Ground state of 16 particles with the Yukawa repulsion exp(−3r)/r in a 2D harmonic trap

16 identical classical particles move in 2 dimensions, each with the energy U = ρ²/2 at distance ρ from the centre. Each of the 120 pairs adds v = exp(−3r)/r, with r the straight-line distance. Enclose the lowest energy E₀ over all configurations.

Bounds, including the cost of any other n, are rounded outwards (lower ones down, upper ones up). Gaps come from the printed bounds.

The tangent in r² at r = 1.24 gives v ≥ 0.065666 − 0.029997r² (rounded outwards). As Σ_pairs r² ≤ 16 Σρ², each particle is left with U − 0.479952ρ² ≥ 0, and E₀ ≥ 7.87. A regular 16-gon at ρ = 1.24 has the distances 0.484, 0.949, 1.378, 1.754, 2.062, 2.291, 2.432, 2.48. Unrounded, they give v = 0.484, 0.0611, 0.0116, 0.00296, 0.000998, 0.000452, 0.000279, 0.000237, with U = 0.7688, so E₀ ≤ 21.29.

The best of 600 numerical descents (5 mirror lines), with its particles grouped by ρ, and with distances and energies from the unrounded positions:
particles | ρ | azimuths φ (°) | nearest r | ΣU | Σv within
1 | 0 | – | 0.654 | 0 | 0
5 | 0.654 | 36 108 180 252 324 | 0.654 | 1.0709 | 0.7421
10 | 1.21 to 1.36 | 0 36 72 108 144 180 216 252 288 324 | 0.71 to 0.78 | 8.3209 | 1.1803
Pairs between rows add 1.0724 (1 with 2), 0.1699 (1 with 3), 2.2904 (2 with 3). The total, verified and rounded up, gives E₀ ≤ 14.8469.

Let K(x, x′) = Σ_m K_m(ρ, ρ′) cos m(φ − φ′). If each K_m is a positive semidefinite form in a few functions of ρ, then Σ_ij K, with i = j included, is a sum of squares. Subtracting it and sharing the one-body terms among the pairs gives E₀ ≥ 120 min [v − 2K(x, x′) + W(x) + W(x′)] with W = [U − K(x, x)]/15. With functions adapted to the trial configuration above, a semidefinite program picks K at sampled positions, and the minimum is then bounded rigorously on small cells, and far out by the growth of U. Its dual, the relaxed optimum, is a pair distribution that no configuration need have. The table gives its (uncertified) particle count and mean ρ in zones cut midway between the rows above. Gaps are relative to 16a|v′(a)| = 8.44, with a = 0.708 the median nearest distance.
functions for m = 0, 1, … | relaxed optimum | lower bound | gap | seconds
3 2 1 1 | 0.23 at 0.14, 12.4 at 0.75, 3.37 at 1.42 | 11.14 | 44% | 6.7
4 2 2 2 1 1 | 1.34 at 0.27, 3.69 at 0.5, 10.97 at 1.17 | 12.85 | 24% | 6.7
5 4 3 3 2 2 1 1 1 | 0.4 at 0.11, 4.84 at 0.56, 10.76 at 1.23 | 14.502 | 4.1% | 6.6
7 5 5 4 4 4 3 3 2 2 1 1 1 | 0.99 at 0.12, 5.37 at 0.67, 9.64 at 1.3 | 14.8089 | 0.45% | 9.5
9 7 7 6 6 5 5 5 4 4 3 3 3 2 2 2 1 1 1 | 0.95 at 0.02, 5.27 at 0.66, 9.78 at 1.3 | 14.8343 | 0.15% | 28

A harmonic costs nothing on a thin ring where its own sum vanishes. On the trial's largest row, the unrounded angles give Σ_ij cos m(φ − φ′) = 0, 0, 0, 0, 0, 0, 0, 0, 0, 100, 0, 0, 0, 0 for m = 1 to 14. Of the best kernel's gap of 0.0126 (with shares from unrounded values), 13% is the trial's Σ_ij K, led by m = 0 (13%). Passing from sampled positions to whole cells loses 62%, and the rest is pairs above the minimum.

The number n of particles with ρ < 0.9375 is 6 in the trial and 6.22 in the best kernel's relaxed optimum. Once n is fixed, pairs with two, one or no particles there can have separate minima. For n = 6 a new kernel gives 15 × 0.1219691 + 60 × 0.1234204 + 45 × 0.1245398 ≥ 14.8390. One more kernel is made for n = 0 to 5 together and one for n = 7 to 16 together (69 s in all), and each n takes the best bound from any kernel, the earlier ones included:
n | E, at least
0 to 3 | 14.9708
4 | 14.9257
5 | 14.8760
6 | 14.8390
7 | 14.8523
8 | 14.8931
9 to 16 | 14.9343
Every ground state thus has n = 6, and any other n costs at least 0.0054 more. In all, 14.8390 ≤ E₀ ≤ 14.8469, a gap of 0.094% against the tangent's 83%.